How low can the lattice energy of rigid-ion YNbO₄ be, over all crystal structures?

Ions are modelled as classical hard spheres with central point charges: Y³⁺ of radius 0.9 Å, Nb⁵⁺ of radius 0.65 Å and O²⁻ of radius 1.4 Å. Two ions that don't overlap have the energy Z_i Z_j/r, with r in Å, so the unit is e²/(4πε₀ Å), about 14.4 eV. The radii only define a model, which needn't reproduce a real compound. Bound E₀, the infimum of the Ewald energy per formula unit over all periodic arrangements with the composition YNbO₄, at any density and with any cell.

Bounds are rounded outwards (lower ones down, upper ones up). Gaps come from the printed bounds.

Onsager spreads each charge over its ion's surface. By Newton's theorem no pair energy changes, and the total with the self-energies Z²/(2R) is a nonnegative field energy. So E₀ ≥ −(9/0.9 + 25/0.65 + 16/1.4)/2 ≈ −(10 + 38.4615 + 11.4286)/2 ≥ −30.0. Shells of like sign may overlap, since that only lowers their repulsion. So the cations' shells can grow by δ if the anions' shrink by δ. The best δ solves 9/(0.9 + δ)² + 25/(0.65 + δ)² = 16/(1.4 − δ)², and δ = 0.54 gives E₀ ≥ −(9/1.44 + 25/1.19 + 16/0.86)/2 ≈ −(6.25 + 21.0084 + 18.6047)/2 ≥ −22.94.

The contact distances are Y–Y 1.8, Y–Nb 1.55, Y–O 2.3, Nb–Nb 1.3, Nb–O 2.05, O–O 2.8, and the radius ratios are 0.64 and 0.46. Each structure type (or its antitype) below has its free parameters tuned within a range and is shrunk until ions touch. Only the nearest shells are listed.
type | O around Y | O around Nb | touching, to 0.5% | volume (Å³) | E, at most
TlAlF₄ (c/a = 1.68) | 8 at 3.22, 8 at 4.01 | 6 at 2.05, 16 at 4.59 | Nb–O, O–O | 116 | −17.29
zircon (c/a = 1.03) | 4 at 2.30, 4 at 2.68 | 4 at 2.05, 8 at 3.95 | Y–O, Nb–O, O–O | 102 | −17.19
The first is P4/mmm with a = 4.101 and c/a = 1.683, Y at (1/2, 1/2, 1/2), Nb at (0, 0, 0), O at (0, 1/2, 0) and (0, 0, 0.297).
The TlAlF₄ type lies 5.65 above the better smearing bound. No shells overlap in it, so all of that is field energy.

More generally, replace each pair energy by a smooth h_ij(r) that is no larger beyond contact. If the matrix of Fourier transforms ĥ_ij(k) is positive semidefinite, the sum of h over all pairs and self-pairs is a sum of squares over k, so E₀ ≥ −[h_YY(0) + h_NbNb(0) + 4h_OO(0)]/2. A semidefinite program takes h_ij as a Gaussian-smoothed pair energy plus a polynomial in r² times a Gaussian, and interval arithmetic verifies it. Its dual is the relaxed optimum, a set of neighbour shells (uncertified, and counted only above 0.02 neighbours) that no crystal need have. Gaps are relative to the best lattice energy found.
method | O touching Y | O touching Nb | h_YY(0), h_NbNb(0), h_OO(0) | lower bound | gap | seconds (per Gaussian width)
ionic radii | – | – | 10.000, 38.462, 2.857 | −30.0 | 74% | –
shifted radii | – | – | 6.250, 21.008, 4.651 | −22.94 | 33% | –
degree 3 | 5.45 | 9.25 | 4.7865, 15.3747, 4.9495 | −19.98 | 16% | 0.3
degree 7 | 4.87 | 8.54 | 4.857, 15.631, 4.629 | −19.51 | 13% | 0.6
degree 15 | 4.84 | 8.43 | 4.858, 15.623, 4.611 | −19.47 | 13% | 1.3
degree 23 | 4.84 | 8.43 | 4.858, 15.623, 4.610 | −19.47 | 13% | 3.2
So −19.47 ≤ E₀ ≤ −17.29.

nearest shells | relaxed optimum | TlAlF₄ type
Y around Y | 2.51 at 4.03, 8.6 at 6.26 | 4 at 4.10, 4 at 5.80
Nb around Y | 5.54 at 3.79, 4.91 at 6.00 | 8 at 4.51, 16 at 7.35
O around Y | 4.84 at 2.30, 10.4 at 4.03 | 8 at 3.22, 8 at 4.01
Nb around Nb | 9.95 at 3.54, 0.67 at 4.29 | 4 at 4.10, 4 at 5.80
O around Nb | 8.43 at 2.05, 20.3 at 3.76 | 6 at 2.05, 16 at 4.59
O around O | 12 at 2.80, 11.9 at 4.21 | 0.5 at 2.80, 6 at 2.90
Without the hard cores between like charges, the bound falls to −20.54, and the optimum has O–O pairs at 2.28.